A sum of squares for a multi-spin Ising model in a transverse field on an infinite sawtooth chain

Each site has a spin ½ with Pauli matrices X, Y, Z, and a string is a product of these. H is the sum of h over all shifts of the site numbers by multiples of 2. Enclose the ground-state energy per cell, e₀, for
  (a) h = −2Z₁Z₂Z₃ − X₁ − 2X₂
  (b) h = Z₁Z₂Z₃ − 2X₁ − 2X₂
  (c) h = Z₁Z₂Z₃ − X₁ − X₂

Bounds are rounded outwards (lower ones down, upper ones up). Unless stated otherwise, percentages come from the rounded numbers as printed.

(a) Giving each term its own lowest eigenvalue, e₀ ≥ −5. The aim is to write the energy as a constant plus squares A†A, whose means cannot be negative. H is unchanged by shifts. Average the ground state over them, and write ≃ between operators that then have equal means. In A†A, two strings with real coefficients leave a cross term only if they commute, and a relative factor i reverses that. Take
  A₁ = 7 − 9X₃ − 5iZ₁Z₂Y₃ − 4iZ₃Y₄Z₅
    A₁†A₁ = 171 − 126X₃ − 90Z₁Z₂Z₃ + 72Y₃Y₄Z₅ ≃ 171 − 126X₁ − 90Z₁Z₂Z₃ + 72Y₁Y₂Z₃
  A₂ = 5 − 3Z₁Z₂Z₃ − 4X₂ + iY₁Z₂Z₃
    A₂†A₂ = 51 − 30Z₁Z₂Z₃ − 40X₂ − 6X₁ − 8Y₁Y₂Z₃
Let W = A₁†A₁ + 9A₂†A₂, and compare it with the energy term by term:
operator | coefficient in W | in 180h
Z₁Z₂Z₃ | −90 + 9·(−30) = −360 | −360
X₁ | −126 + 9·(−6) = −180 | −180
X₂ | 9·(−40) = −360 | −360
Y₁Y₂Z₃ | 72 + 9·(−8) = 0 | 0
1 | 171 + 9·51 = 630 | 0
So 180h ≃ W − 630. As ⟨W⟩ ≥ 0, e₀ ≥ −7/2 = −3.5.

For an upper bound, start from the state with X₁ = X₂ = 1, repeated every two sites. With c = cos θ and s = sin θ, U = exp(iθG/2) has U†PU = cP + i·sPG if P anticommutes with G. Apply U, with all its repeats, for
  G = Z₁Y₂Z₃, c₁ = 15/17, s₁ = 8/17
Only products of the fixed strings have nonzero means in the starting state, so ⟨Z₁Z₂Z₃⟩ = s₁ = 8/17, ⟨X₁⟩ = c₁² = 225/289, ⟨X₂⟩ = c₁ = 15/17. This gives ⟨h⟩ = −2·(8/17) − 225/289 − 2·(15/17) = −1007/289 ≤ −3.4844.

Hence −3.5 ≤ e₀ ≤ −3.4844, a gap of 0.45% of the trial energy's depth below the spectrum's mean (at 0). A ring of 12 sites gives −3.488 (uncertified). Of the unrounded lower bound's slack in that ring, in shares rounded to add up, the squares in turn hold 38%, 62%.

(b) Term by term, e₀ ≥ −5. Average as before. Take
  A₁ = 5Z₁Z₂Z₃ + X₂ − 5iZ₁Z₂Y₃ + Z₁Z₂Z₄Z₅
    A₁†A₁ = 52 − 50X₃ + 10Z₃Z₄Z₅ − 10Z₁Y₂Y₃ ≃ 52 − 50X₁ + 10Z₁Z₂Z₃ − 10Z₁Y₂Y₃
  A₂ = 6 + 2Z₁Z₂Z₃ − 6X₂ − iZ₁Z₂Y₃
    A₂†A₂ = 77 + 24Z₁Z₂Z₃ − 72X₂ − 4X₃ + 12Z₁Y₂Y₃ ≃ 77 + 24Z₁Z₂Z₃ − 72X₂ − 4X₁ + 12Z₁Y₂Y₃
Let W = 6A₁†A₁ + 5A₂†A₂:
operator | in W | in 180h
Z₁Z₂Z₃ | 6·10 + 5·24 = 180 | 180
X₁ | 6·(−50) + 5·(−4) = −320 | −360
X₂ | 5·(−72) = −360 | −360
Z₁Y₂Y₃ | 6·(−10) + 5·12 = 0 | 0
1 | 6·52 + 5·77 = 697 | 0
So 180h ≃ W − 697 − 40X₁. As ⟨W⟩ ≥ 0 and no string's mean exceeds 1 in size, e₀ ≥ (−697 − 40)/180 = −737/180 ≥ −4.0945.

For an upper bound, start from the state with X₁ = X₂ = 1, repeated every two sites. Apply U, with all its repeats, for
  G = Z₁Y₂Z₃, c₁ = 40/41, s₁ = −9/41
Then ⟨Z₁Z₂Z₃⟩ = s₁ = −9/41, ⟨X₁⟩ = c₁² = 1600/1681, ⟨X₂⟩ = c₁ = 40/41. This gives ⟨h⟩ = −9/41 − 2·(1600/1681) − 2·(40/41) = −6849/1681 ≤ −4.0743.

Hence −4.0945 ≤ e₀ ≤ −4.0743, a gap of 0.50% of the trial energy's depth below the spectrum's mean (at 0). A ring of 12 sites gives −4.083. The squares hold 25%, 20%, and the leftover terms 55%.

(c) Term by term, e₀ ≥ −3. Average as before. Take
  A₁ = 4 + 2Z₁Z₂Z₃ − 3X₂ − iY₁Z₂Z₃
    A₁†A₁ = 30 + 16Z₁Z₂Z₃ − 24X₂ − 4X₁ + 6Y₁Y₂Z₃
  A₂ = 10Z₃Z₄Z₅ + 3X₄ − 10iY₃Z₄Z₅ + 4Z₁Z₂Z₄Z₅
    A₂†A₂ = 225 − 200X₃ + 80Z₁Z₂Z₃ − 60Y₃Y₄Z₅ ≃ 225 − 200X₁ + 80Z₁Z₂Z₃ − 60Y₁Y₂Z₃
Let W = 10A₁†A₁ + A₂†A₂:
operator | in W | in 240h
Z₁Z₂Z₃ | 10·16 + 80 = 240 | 240
X₁ | 10·(−4) − 200 = −240 | −240
X₂ | 10·(−24) = −240 | −240
Y₁Y₂Z₃ | 10·6 − 60 = 0 | 0
1 | 10·30 + 225 = 525 | 0
So 240h ≃ W − 525. Thus e₀ ≥ −35/16 = −2.1875.

For an upper bound, start from the state with X₁ = X₂ = 1, repeated every two sites. Apply U, with all its repeats, for
  G = Z₁Y₂Z₃, c₁ = 24/25, s₁ = −7/25
Then ⟨Z₁Z₂Z₃⟩ = s₁ = −7/25, ⟨X₁⟩ = c₁² = 576/625, ⟨X₂⟩ = c₁ = 24/25. This gives ⟨h⟩ = −7/25 − 576/625 − 24/25 = −2.1616.

Hence −2.1875 ≤ e₀ ≤ −2.1616, a gap of 1.2% of the trial energy's depth below the spectrum's mean (at 0). A ring of 12 sites gives −2.166. The squares hold 65%, 35%.